Two-dimensional H in an anisotropic trap, odd in x and z: a lower bound from the local energy, built term by term

An electron moves in the xz plane at distance r from a charge 1 fixed at the origin, and at distance ρ from the z axis. A harmonic trap centred on the origin has frequency 0.025 along z and 0.08 across. E is the lowest level that is odd in x and z. In atomic units
  H = −∇²/2 + V, with V = −1/r + 2ρ²/625 + z²/3200.
A large variational calculation gives E ≈ −0.016652 (computed). The task is to prove a lower bound without a basis set.

The configurations are 0 ≤ ρ ≤ r, and V = −1/r + r²/3200 + 231ρ²/80000. The lowest state is unique and has no nodes beyond those that its symmetry forces, so it is χ times a function of r and ρ², where χ = xz. As ∇²χ = 0, ∇²(χf) = χΔf, where Δf = ∇²f + 2∇χ·∇f/χ. Then, off the axis,
  |∇r|² = 1, |∇ρ|² = 1, ∇r·∇ρ = ρ/r, Δr = 5/r, Δρ = 2/ρ.

The local energy of φ = χ exp(−S) is
  W = Hφ/φ = V + ΔS/2 − |∇S|²/2.
For any state ψ of this form, integration by parts gives ⟨ψ|H − W|ψ⟩ = ∫|∇ψ − ψ∇φ/φ|²/2 ≥ 0, so E ≥ inf W (Barta's inequality). Here S must be finite inside the region. It may have cusps, but no kink across a line, which would add a delta function to W. W is concave in the coefficients of S, so optimizing them is a convex problem with one constraint for each configuration, and only a few constraints are active. Adding a multiple of f to S changes W at the rate Δf/2 − ∇S·∇f. It can raise the best bound by at most its coefficient times the sum of these rates, weighted by the active constraints' Lagrange multipliers. Limits are for ε → 0⁺. Where W diverges, the constraint is that its leading coefficient is not negative, and the rates are those of that coefficient. The rates use the printed coefficients. Multipliers and optimized values are only computed. The multipliers add up to 1, apart from those where W diverges, and negligible ones are left out. “Proved” means that W ≥ the bound, with its denominators cleared, was verified rigorously for all configurations by Bernstein subdivision. Proved bounds are rounded down, and the gaps and their percentages come from the bounds and E as printed.

Start with S = αr, for which
  W = (5α − 2)/(2r) − α²/2 + r²/3200 + 231ρ²/80000.
With α = 0.44, E ≥ −0.07 is proved, which leaves a gap of 0.053 to the computed E.
At the optimum, the active constraint is:
  (1) r = 5.6, ρ = 0 (along the axis): W = −α²/2 + 25α/56 − 5907/35000, multiplier 1
Constraint (1) lies on ρ = 0, where
  W = (5α − 2)/(2r) − α²/2 + r²/3200.

Each new term comes from a scan of simple ones, with constants sized from the variational wave function. Every candidate in turn is added, with all the coefficients roughly optimized, and one is picked by how much of the gap it closes, with a penalty for a long Δf. The other candidates shown are sampled afterwards, favouring those that gain, but leaving out any that beat it or nearly tie. Pairs of the candidates shown are tried too, though some may be skipped. A pair is kept only if it looks clearly better than those tried that include the term picked and have no tiny coefficient. The search also tries dropping a term that it added earlier, or changing any constant in it. These tries are reported only when they are adopted.

Round 1. About 70 candidates are tried for a term βf, including these:
  f = ρ²/(30 + ρ²), Δf = 6/(30 + ρ²) − 14ρ²/(30 + ρ²)² + 8ρ⁴/(30 + ρ²)³.
  f = (r² − ρ²)²/(2 + r)², Δf = 4(20r + 7r² + 13ρ² + 5rρ²)(r² − ρ²)/(r(2 + r)⁴).
  f = ρ²/(100 + r²), Δf = 6/(100 + r²) − 20ρ²/(100 + r²)² + 8r²ρ²/(100 + r²)³.
  f = rρ²/(20 + r), Δf = 6r/(20 + r) + 9ρ²/(r(20 + r)) − 11ρ²/(20 + r)² + 2rρ²/(20 + r)³.
  f = rρ²/(5 + r), Δf = 6r/(5 + r) + 9ρ²/(r(5 + r)) − 11ρ²/(5 + r)² + 2rρ²/(5 + r)³.
  f = ρ²/(20 + r), Δf = 6/(20 + r) − 9ρ²/(r(20 + r)²) + 2ρ²/(20 + r)³.
With all the coefficients optimized again:
  f | rate at (1) | best β | bound
  ρ²/(30 + ρ²) | 0.1 | 0.52 | −0.040
  (r² − ρ²)²/(2 + r)² | −2.3 | −0.012 | −0.047
  ρ²/(100 + r²) | 0.023 | 1.5 | −0.040
  rρ²/(20 + r) | 0.66 | 0.040 | −0.044
  rρ²/(5 + r) | 1.6 | 0.029 | −0.025
  ρ²/(20 + r) | 0.12 | 0.31 | −0.035
Keep rρ²/(5 + r), so that S = αr + βrρ²/(5 + r).
With β = 0.03 and α = 0.45, E ≥ −0.0251 is proved, which leaves a gap of 0.0084.
At the optimum, the active constraints are:
  (1) r = 4.26, ρ = 0.05 (at 1° to the axis): multiplier 0.67
  (2) r = 5.9, ρ = 5.9 (perpendicular to the axis): multiplier 0.33
Constraint (2) lies on r = ρ, where
  W = (5α − 2)/(2ρ) + 2ρ²/625 + 15βρ/(2(5 + ρ)) − 11βρ²/(2(5 + ρ)²) + βρ³/(5 + ρ)³ − (α + 3βρ²/(5 + ρ) − βρ³/(5 + ρ)²)²/2.

Round 2. About 70 candidates are tried for a term γf, including these:
  f = (r² − ρ²)²/(2 + r)².
  f = r²ρ²/(10 + r²), Δf = 6r²/(10 + r²) + 20ρ²/(10 + r²) − 28r²ρ²/(10 + r²)² + 8r⁴ρ²/(10 + r²)³.
  f = ln(100 + r²), Δf = 12/(100 + r²) − 4r²/(100 + r²)².
  f = ρ⁴/(r³(20 + r)), Δf = 20ρ²/(r³(20 + r)) − 27ρ⁴/(r⁵(20 + r)) − 7ρ⁴/(r⁴(20 + r)²) + 2ρ⁴/(r³(20 + r)³).
  f = r², Δf = 12.
  f = (r² − ρ²)²/(2 + r)³, Δf = (80r + 2r² + 78ρ² − 7r³ + 27rρ²)(r² − ρ²)/(r(2 + r)⁵).
With all the coefficients optimized again:
  f | rates at (1), (2) | weighted sum | best γ | bound
  (r² − ρ²)²/(2 + r)² | −1.2, 0 | −0.80 | −0.0015 | −0.0235
  r²ρ²/(10 + r²) | 1.93, −4.16 | −0.080 | −0.012 | −0.0238
  ln(100 + r²) | 0.016, −0.019 | 0.0045 | 0.78 | −0.0220
  ρ⁴/(r³(20 + r)) | 0.000013, −0.048 | −0.016 | −0.11 | −0.0234
  r² | 2.2, −2.1 | 0.78 | 0.0067 | −0.0210
  (r² − ρ²)²/(2 + r)³ | −0.31, 0 | −0.21 | −0.0085 | −0.0231
Keep r², so that S = αr + βrρ²/(5 + r) + γr².
With γ = 0.0067, β = 0.0266 and α = 0.4075, E ≥ −0.0211 is proved, which leaves a gap of 0.0044.
At the optimum, the active constraints are:
  (1) r = 3.44, ρ = 0 (along the axis): multiplier 0.44
  (2) r = 6.2, ρ = 0 (along the axis): multiplier 0.39
  (3) r = 8, ρ = 8 (perpendicular to the axis): multiplier 0.17

Round 3. Try other constants in the term rρ²/(5 + r), written as rρ²/(k + r):
  k = 1: −0.0227
  k = 2: −0.0202
  k = 10: −0.0280
  k = 30: −0.0472
Keep k = 2, so that S = αr + βrρ²/(2 + r) + γr².
With γ = 0.006, β = 0.01984 and α = 0.405, E ≥ −0.0204 is proved, which leaves a gap of 0.0037.
At the optimum, the active constraints are:
  (1) r = 4.7, ρ = 4.7 (perpendicular to the axis): multiplier 0.56
  (2) r = 7.4, ρ = 0 (along the axis): multiplier 0.37
  (3) r = 1.3, ρ = 0 (along the axis): multiplier 0.07

Round 4. About 60 candidates are tried for a term δf, including these:
  f = r² − ρ², Δf = 6.
  f = ρ²/(10 + ρ²), Δf = 6/(10 + ρ²) − 14ρ²/(10 + ρ²)² + 8ρ⁴/(10 + ρ²)³.
  f = rρ²/(30 + r²), Δf = 6r/(30 + r²) + 9ρ²/(r(30 + r²)) − 24rρ²/(30 + r²)² + 8r³ρ²/(30 + r²)³.
  f = rρ²/(100 + r²), Δf = 6r/(100 + r²) + 9ρ²/(r(100 + r²)) − 24rρ²/(100 + r²)² + 8r³ρ²/(100 + r²)³.
  f = ρ⁴/(2 + r)², Δf = 20ρ²/(2 + r)² − 26ρ⁴/(r(2 + r)³) + 6ρ⁴/(2 + r)⁴.
  f = ρ²/(20 + r)², Δf = 6/(20 + r)² − 18ρ²/(r(20 + r)³) + 6ρ²/(20 + r)⁴.
  f = ρ⁴/(2 + r)⁴, Δf = 20ρ²/(2 + r)⁴ − 52ρ⁴/(r(2 + r)⁵) + 20ρ⁴/(2 + r)⁶.
With all the coefficients optimized again:
  f | rates at (1), (2), (3) | weighted sum | best δ | bound
  r² − ρ² | 3, −4.3, 1.9 | 0.22 | 0.0028 | −0.0199
  ρ²/(10 + ρ²) | −0.053, 0.3, 0.3 | 0.10 | 0.014 | −0.0195
  rρ²/(30 + r²) | −0.28, 0.26, 0.12 | −0.052 | −0.045 | −0.0185
  rρ²/(100 + r²) | −0.0818, 0.143, 0.0384 | 0.0098 | 0.059 | −0.0198
  ρ⁴/(2 + r)² | −2.5, 0, 0 | −1.4 | −0.0010 | −0.0192
  ρ²/(20 + r)² | −0.0053, 0.0040, 0.0066 | −0.0010 | −0.96 | −0.0196
  ρ⁴/(2 + r)⁴ | −0.074, 0, 0 | −0.041 | −0.054 | −0.0190
Keep rρ²/(30 + r²), so that S = αr + βrρ²/(2 + r) + γr² + δrρ²/(30 + r²).
With δ = −0.045, γ = 0.0062, β = 0.02583 and α = 0.4036, E ≥ −0.01856 is proved, which leaves a gap of 0.0019.
At the optimum, the active constraints are:
  (1) r = 5.3, ρ = 0 (along the axis): multiplier 0.64
  (2) r = 6.3, ρ = 6.3 (perpendicular to the axis): multiplier 0.31
  (3) r = 1.1, ρ = 0 (along the axis): multiplier 0.05

Round 5. About 60 candidates are tried for a term ηf, including these:
  f = ρ²/(2 + r), Δf = 6/(2 + r) − 9ρ²/(r(2 + r)²) + 2ρ²/(2 + r)³.
  f = ρ²/(30 + ρ²).
  f = ρ²/(2 + r)², Δf = 6/(2 + r)² − 18ρ²/(r(2 + r)³) + 6ρ²/(2 + r)⁴.
  f = (r² − ρ²)/(20 + r)², Δf = 6/(20 + r)² − 18r/(20 + r)³ + 18ρ²/(r(20 + r)³) + 6r²/(20 + r)⁴ − 6ρ²/(20 + r)⁴.
  f = ρ⁴/(20 + r)², Δf = 20ρ²/(20 + r)² − 26ρ⁴/(r(20 + r)³) + 6ρ⁴/(20 + r)⁴.
With all the coefficients optimized again:
  f | rates at (1), (2), (3) | weighted sum | best η | bound
  ρ²/(2 + r) | 0.41, −0.65, 0.97 | 0.11 | 0.0037 | −0.01819
  ρ²/(30 + ρ²) | 0.1, −0.051, 0.1 | 0.053 | 0.032 | −0.01753
  ρ²/(2 + r)² | 0.056, −0.062, 0.31 | 0.032 | 0.014 | −0.01814
  (r² − ρ²)/(20 + r)² | −0.0042, 0.0043, 0.0037 | −0.0012 | −0.51 | −0.01803
  ρ⁴/(20 + r)² | 0, −0.50, 0 | −0.16 | −0.010 | −0.01725
Keep ρ⁴/(20 + r)², so that S = αr + βrρ²/(2 + r) + γr² + δrρ²/(30 + r²) + ηρ⁴/(20 + r)².
With η = −0.01, δ = −0.07, γ = 0.0063, β = 0.02958 and α = 0.4034, E ≥ −0.01727 is proved, which leaves a gap of 0.00062.
At the optimum, the active constraints are:
  (1) r = 4.74, ρ = 2.32 (at 29° to the axis): multiplier 0.66
  (2) r = 7.02, ρ = 5.47 (at 51° to the axis): multiplier 0.31
  (3) r = 0.9, ρ = 0 (along the axis): multiplier 0.03

Round 6. About 55 candidates are tried for a term ζf, including these:
  f = ρ², Δf = 6.
  f = ln(100 + r²).
  f = (r² − ρ²)/(20 + r)².
  f = ρ⁴/(r³(20 + r)).
  f = ρ⁴/(2 + r)³, Δf = 20ρ²/(2 + r)³ − 39ρ⁴/(r(2 + r)⁴) + 12ρ⁴/(2 + r)⁵.
One more from the sample is left out, because its weighted sum of rates is unreliable.
With all the coefficients optimized again:
  f | rates at (1), (2), (3) | weighted sum | best ζ | bound
  ρ² | 1.63, −3.36, 3 | 0.12 | 0.0011 | −0.01713
  ln(100 + r²) | 0.0072, −0.026, 0.052 | −0.0017 | −0.21 | −0.01697
  (r² − ρ²)/(20 + r)² | −0.0015, 0.00031, 0.0044 | −0.00076 | −0.31 | −0.01705
  ρ⁴/(r³(20 + r)) | 0.012, −0.0073, 0 | 0.0057 | 0.0077 | −0.01721
  ρ⁴/(2 + r)³ | 0.10, −0.13, 0 | 0.026 | 0.0015 | −0.01722
Keep ln(100 + r²), so that S = αr + βrρ²/(2 + r) + γr² + δrρ²/(30 + r²) + ηρ⁴/(20 + r)² + ζ ln(100 + r²).
With ζ = −0.21, η = −0.008, δ = −0.054, γ = 0.007987, β = 0.02735 and α = 0.40505, E ≥ −0.01699 is proved, which leaves a gap of 0.00034.
At the optimum, the active constraints are:
  (1) r = 6.9, ρ = 5 (at 46° to the axis): multiplier 0.42
  (2) r = 3.5, ρ = 0 (along the axis): multiplier 0.3
  (3) r = 4.5, ρ = 3 (at 42° to the axis): multiplier 0.23
  (4) r = 1.7, ρ = 0 (along the axis): multiplier 0.03
  (5) r = 12, ρ = 0 (along the axis): multiplier 0.02

Round 7. About 50 candidates are tried for a term κf, including these:
  f = ρ²/(2 + r)².
  f = rρ²/(20 + r).
  f = ρ².
  f = (r² − ρ²)²/(20 + r)², Δf = 20(400r + 14r² + 26ρ² + rρ²)(r² − ρ²)/(r(20 + r)⁴).
  f = ρ²/(r(2 + r)), Δf = 6/(r(2 + r)) − 7ρ²/(r³(2 + r)) − 7ρ²/(r²(2 + r)²) + 2ρ²/(r(2 + r)³).
  f = ρ²/(5 + r)², Δf = 6/(5 + r)² − 18ρ²/(r(5 + r)³) + 6ρ²/(5 + r)⁴.
  f = ρ²/(r(20 + r)), Δf = 6/(r(20 + r)) − 7ρ²/(r³(20 + r)) − 7ρ²/(r²(20 + r)²) + 2ρ²/(r(20 + r)³).
With all the coefficients optimized again:
  f | rates at (1), (2), (3), (4), (5) | weighted sum | best κ | bound
  ρ²/(2 + r)² | −0.019, 0.099, −0.0013, 0.22, 0.015 | 0.028 | 0.0045 | −0.01689
  rρ²/(20 + r) | −0.61, 0.45, 0.24, 0.24, 1.1 | −0.037 | −0.0022 | −0.01692
  ρ² | −2.3, 3, 0.62, 3, 3 | 0.23 | 0.00057 | −0.01690
  (r² − ρ²)²/(20 + r)² | 0.087, 0.052, 0.084, 0.038, −2.4 | 0.025 | 0.0028 | −0.01694
  ρ²/(r(2 + r)) | −0.020, 0.16, −0.00071, 0.48, 0.018 | 0.054 | 0.0030 | −0.01686
  ρ²/(5 + r)² | −0.013, 0.042, 0.00021, 0.067, 0.010 | 0.0094 | 0.013 | −0.01691
  ρ²/(r(20 + r)) | −0.0093, 0.036, 0.00033, 0.081, 0.0078 | 0.0096 | 0.014 | −0.01688
Keep ρ²/(r(2 + r)), so that S = αr + βrρ²/(2 + r) + γr² + δrρ²/(30 + r²) + ηρ⁴/(20 + r)² + ζ ln(100 + r²) + κρ²/(r(2 + r)).
With κ = 0.003, ζ = −0.17, η = −0.0072, δ = −0.0574, γ = 0.00788, β = 0.02761 and α = 0.40288, E ≥ −0.01687 is proved, which leaves a gap of 0.00022.

In all, S = 0.40288r + 0.02761rρ²/(2 + r) + 0.00788r² − 0.0574rρ²/(30 + r²) − 0.0072ρ⁴/(20 + r)² − 0.17 ln(100 + r²) + 0.003ρ²/(r(2 + r))
gives E ≥ −0.01687. The gap is 0.41% of the first one. Optimized, all the terms give −0.01686, and leaving out one that was added earlier would give:
  without rρ²/(2 + r): −0.0273
  without r²: −0.01852
  without rρ²/(30 + r²): −0.0195
  without ρ⁴/(20 + r)²: −0.01777
  without ln(100 + r²): −0.01707